The bottom of a frustrated band on an infinite decorated chain of four sites per cell

The operator cᵢ† puts a particle on site i. H is the sum of h over all shifts of the site numbers by multiples of 4. Enclose the lowest one-particle energy E₀ for
  (a) h = (c₁†c₂ − c₁†c₄ − c₂†c₃ − 2c₂†c₄ − 2c₃†c₄ − 2c₃†c₇ + c₄†c₅ + h.c.)
  (b) h = (2c₁†c₂ − c₁†c₄ + 2c₂†c₃ + 2c₂†c₄ + 2c₃†c₄ − c₃†c₇ − c₄†c₅ + h.c.)
  (c) h = (2c₁†c₂ − c₁†c₄ − c₂†c₃ − c₂†c₄ + 2c₃†c₄ − c₃†c₇ − c₄†c₅ + h.c.) + 2c₁†c₁ − c₂†c₂ + 2c₃†c₃ − c₄†c₄
  (d) h = (−c₁†c₂ − c₁†c₄ + c₂†c₃ − c₂†c₄ − c₃†c₄ − c₃†c₇ + c₄†c₅ + h.c.) + 2c₂†c₂ + 2c₃†c₃ + c₄†c₄

Bounds are rounded outwards (lower ones down, upper ones up). Percentages come from the rounded numbers as printed.

(a) For amplitudes that gain a phase z = exp(ik) per cell, H becomes
  [0, 1, 0, −1 + z⁻¹]
  [1, 0, −1, −2]
  [0, −1, −2z − 2z⁻¹, −2]
  [−1 + z, −2, −2, 0]
Making every hopping negative can only lower E₀, as replacing ψ by |ψ| shows. The least ratio Hψ/ψ of any positive ψ is then a lower bound (Barta). With all hoppings negative and z = 1, (2, 3, 6, 4) goes to (−11, −16, −35, −22), so E₀ ≥ −35/6 ≥ −5.84.

With the true signs, and x = cos k in [−1, 1], the leading minors of H + 5.5 are
  5.5
  29.25
  −117x + 155.375 ≥ 38.375, least at x = 1
  −28x² − 495x + 540.0625 ≥ 17.0625, least at x = 1
The last is never negative and the others are positive, so by Sylvester's criterion E₀ ≥ −5.5. But det(H + 5.4) = −27.2x² − 463.936x + 488.7856 is −2.3504 at x = 1, so a level lies below −5.4.

Hence −5.5 ≤ E₀ ≤ −5.4, a gap of 1.9% of the upper bound's depth below the spectrum's mean (at 0). Numerically (uncertified) E₀ ≈ −5.4127, so the lower bound has 87% of the slack.

(b) Now H(z) is
  [0, 2, 0, −1 − z⁻¹]
  [2, 0, 2, 2]
  [0, 2, −z − z⁻¹, 2]
  [−1 − z, 2, 2, 0]
With all hoppings negative and z = 1, (5, 7, 8, 7) goes to (−28, −40, −44, −40), so E₀ ≥ −40/7 ≥ −5.72.

With the true signs, the leading minors of H + 4 are
  4
  12
  −24x + 32 ≥ 8, least at x = 1
  32x² − 72x + 40 ≥ 0, least at x = 1
So E₀ ≥ −4. The determinant reaches 0. The bounds meet, so E₀ = −4.

(c) Now H(z) is
  [2, 2, 0, −1 − z⁻¹]
  [2, −1, −1, −1]
  [0, −1, 2 − z − z⁻¹, 2]
  [−1 − z, −1, 2, −1]
With all hoppings negative and z = 1, (4, 6, 5, 7) goes to (−18, −26, −20, −31), so E₀ ≥ −9/2 = −4.5.

With the true signs, the leading minors of H + 3.2 are
  5.2
  7.44
  −14.88x + 33.488 ≥ 18.608, least at x = 1
  0.8x² − 29.616x + 29.5936 ≥ 0.7776, least at x = 1
So E₀ ≥ −3.2. But det(H + 3.1) = 0.4x² − 24.602x + 21.6841 is −2.5179 at x = 1, so a level lies below −3.1.

Hence −3.2 ≤ E₀ ≤ −3.1, a gap of 2.8% of the upper bound's depth below the spectrum's mean (at 1/2). Numerically E₀ ≈ −3.1786, so the upper bound has 79% of the slack.

(d) Now H(z) is
  [0, −1, 0, −1 + z⁻¹]
  [−1, 2, 1, −1]
  [0, 1, 2 − z − z⁻¹, −1]
  [−1 + z, −1, −1, 1]
With all hoppings negative and z = 1, (9, 5, 5, 8) goes to (−21, −12, −13, −20), so E₀ ≥ −13/5 = −2.6.

With the true signs, the leading minors of H + 2.1 are
  2.1
  7.61
  −15.22x + 29.101 ≥ 13.881, least at x = 1
  −20.4x² + 15.238x + 40.3731 ≥ 4.7351, least at x = −1
So E₀ ≥ −2.1. But det(H + 2) = −20x² + 18x + 31 is −7 at x = −1, so a level lies below −2.

Hence −2.1 ≤ E₀ ≤ −2, a gap of 3.1% of the upper bound's depth below the spectrum's mean (at 5/4). Numerically E₀ ≈ −2.0612, so the upper bound has 61% of the slack.